Consistent marginals for the spin-1 Heisenberg chain of linked three-pointed stars

Each cell n ∈ ℤ has spins aₙ, bₙ, cₙ and dₙ of length 1 (ħ = 1), and

H = Σₙ [aₙ·bₙ + bₙ·cₙ + bₙ·dₙ + 0.5 dₙ·aₙ₊₁].

Bound the ground-state energy per cell, e, by requiring a cluster's density matrix to look translation invariant.

Gaps and percentages come from the printed, rounded numbers.

On the consecutive sites a₁, b₁, c₁, d₁, a₂, b₂ (written a₁…b₂), sharing each term equally among its copies gives

K = (1/2) (a₁·b₁ + a₂·b₂ + d₁·a₂) + b₁·c₁ + b₁·d₁,

whose translates add up to H. The lowest sectors of K begin at −4.039 for total spin 0 (15 multiplets), −4.468 for 1 (36) and −4.7785 for 2 (40). So e ≥ −4.7785 (bounds are verified and rounded outwards). Averaged over translations, the true state has the same reduced density matrix (marginal) on a₁b₁ and a₂b₂, and minimizing ⟨K⟩ under that condition raises the bound to −4.6812. To see what matters, each row below requires one more operator to have the same mean on all its copies in the cluster. Each was picked for its gain and simplicity, from up to 13 tried at that step.

operator | copies' means in the previous optimal density matrix | e ≥ | part of the full gain so far
aₙ·bₙ | −1.06, −1.63 | −4.6814 | 99.8%

The multipliers of these conditions add terms that cancel between translates. Rounded, they give the certificate

K′ = 0.75 a₁·b₁ + 0.25 a₂·b₂ + b₁·c₁ + b₁·d₁ + 0.5 d₁·a₂.

The lowest sectors of K′ begin at −4.215 for total spin 0, −4.482 for 1 and −4.68612 for 2. So e ≥ −4.6862. The last row's −4.6814 uses the multipliers before rounding, and the full −4.6812 uses all the conditions, in separate certificates.

Matrix-product states of bond dimension χ give e ≤ −4.444 (χ = 2), −4.551 (χ = 4), −4.588 (χ = 8), −4.594 (χ = 16) and −4.596 (χ = 32). The best product state found has −3.500, so the correlation energy is about 1.096. The table's three lower bounds impose no condition, equal means for the terms of H, and equal marginals. The gap from the third to −4.596 is given relative to the correlation energy.

best cluster tried of each length | states | no condition | terms of H | marginals | gap | time
a₁…a₂ | 243 | −4.754 | −4.754 | −4.754 | 14% | 0.6 s
a₁…b₂ | 729 | −4.7785 | −4.6814 | −4.6812 | 7.8% | 0.5 s
a₁…c₂ | 2187 | −4.821 | −4.681 | −4.664 | 6.2% | 1 s
a₁…d₂ | 6561 | −4.707 | −4.681 | −4.664 | 6.2% | 6 s

Hence −4.664 ≤ e ≤ −4.596. The lower bound comes from the marginals on a₁…d₂, by a separate certificate that is not printed. On a₁…d₂, operators outside H close 20% of the gap left at −4.681.

uncertified mean | optimum on 6 spins | on 8 | trial state
aₙ·bₙ | −1.278 | −1.264 | −1.250
bₙ·cₙ | −1.412 | −1.419 | −1.414
bₙ·dₙ | −1.253 | −1.264 | −1.249
dₙ·aₙ₊₁ | −1.476 | −1.434 | −1.368

With coefficient g on O = dₙ·aₙ₊₁, equal marginals within a₁…d₂ and freshly optimized trial states with χ ≤ 16 give:

g | e ≥ | e ≤ | product state | gap | ⟨O⟩ at the optimum | in the trial state
0.25 | −4.317 | −4.271 | −3.250 | 4.5% | −1.335 | −1.209
0.5 | −4.664 | −4.594 | −3.500 | 6.4% | −1.434 | −1.366
0.75 | −5.032 | −4.949 | −3.750 | 6.9% | −1.507 | −1.469
1 | −5.416 | −5.326 | −4.000 | 6.8% | −1.563 | −1.544
1.5 | −6.220 | −6.127 | −4.500 | 5.7% | −1.649 | −1.650